Quantum Max Cut on a bipartite graph with 6 vertices and 6 edges

On 6 qubits, hᵢⱼ = (1 − SWAPᵢⱼ)/2 projects on a singlet. Bound the top eigenvalue λ of Σ hᵢⱼ over the 6 edges 1–2, 2–3, 2–5, 3–4, 4–5, 4–6.

Bounds are rounded outwards (lower ones down, upper ones up). Percentages come from the printed bounds, and the share of λ that the matching achieves is rounded down.

Any state's score bounds λ from below. A maximum cut, {1,3,5,6} | {2,4}, takes every edge, and scores 6/2 as a product state. Singlets on the matching 2–5, 4–6 leave 1/4 on the other edges, and score 2 + 4/4 = 3.

From above, a star of d edges has Σh ≤ (d+1)/2, so the positive parts of 2⟨h⟩ − 1 form a fractional matching. Its dual, yᵢ + yⱼ ≥ 1 with y = 1 on {2,4} (0 elsewhere), gives λ ≤ (6 + 2)/2 = 4.

Squares of Hermitian operators are nonnegative, and expand by h² = h and {hᵢⱼ, hᵢₖ} = (hᵢⱼ + hᵢₖ − hⱼₖ)/2. Images are under the 4 symmetries generated by (3 5) and (1 6)(2 4).
  (2 − (h₁₂ + h₂₃ + h₂₅))² = 4 − 2(h₁₂ + h₂₃ + h₂₅) − 0.5(h₁₃ + h₁₅ + h₃₅), weight 1, 2 images
The weighted sum is ≥ 0, with constant 2×4 = 8. Dropping non-edges, each coefficient of −h should reach 2:
  1–2, 4–6: 2
  2–3, 2–5, 3–4, 4–5: 2
So λ ≤ 8/2 = 4.

Diagonalization certifies 3.95127 ≤ λ ≤ 3.95128. Measured from the lower end, the stars are 1.2% off and these squares 1.2%. At level k of a hierarchy, a semidefinite program finds the best sum of squares of degree-k polynomials in Paulis or swaps:
  Pauli level 1 (7 moments): λ ≤ 6.0001, 52% off
  swap level 1 (24 moments): λ ≤ 3.9636, 0.31% off
  Pauli level 2 (24 moments): λ ≤ 3.9529, 0.041% off
  swap level 2 (31 moments, 0.1 s): λ ≤ 3.95128, <0.001% off

Uncertified ⟨h⟩ at swap level 1 (in brackets, the top eigenstate), for one edge of each symmetry class: 0.68 (0.69) on 1–2, 0.65 (0.65) on 2–3.

Total spin 3 scores 0. For each lower total spin S, the top eigenvalue, and its bound from swap level 1 with ⟨hS²⟩ = S(S+1)⟨h⟩ imposed:
  S = 2, irrep [5,1], dimension 6 − 1 = 5: x/2 ≈ 2.366, where x² − 6x + 6 = 0; bound 2.367
  S = 1, irrep [4,2], dimension 15 − 6 = 9: x/2 ≈ 3.951, where x⁴ − 18x³ + 110x² − 264x + 200 = 0; bound 3.963
  S = 0, irrep [3,3], dimension 20 − 15 = 5: x/2 ≈ 3.618, where x² − 10x + 20 = 0; bound 3.619
Only S = 1 has a bound reaching λ.

By the printed squares alone, the matching achieves 3/4 ≥ 75.0% of λ.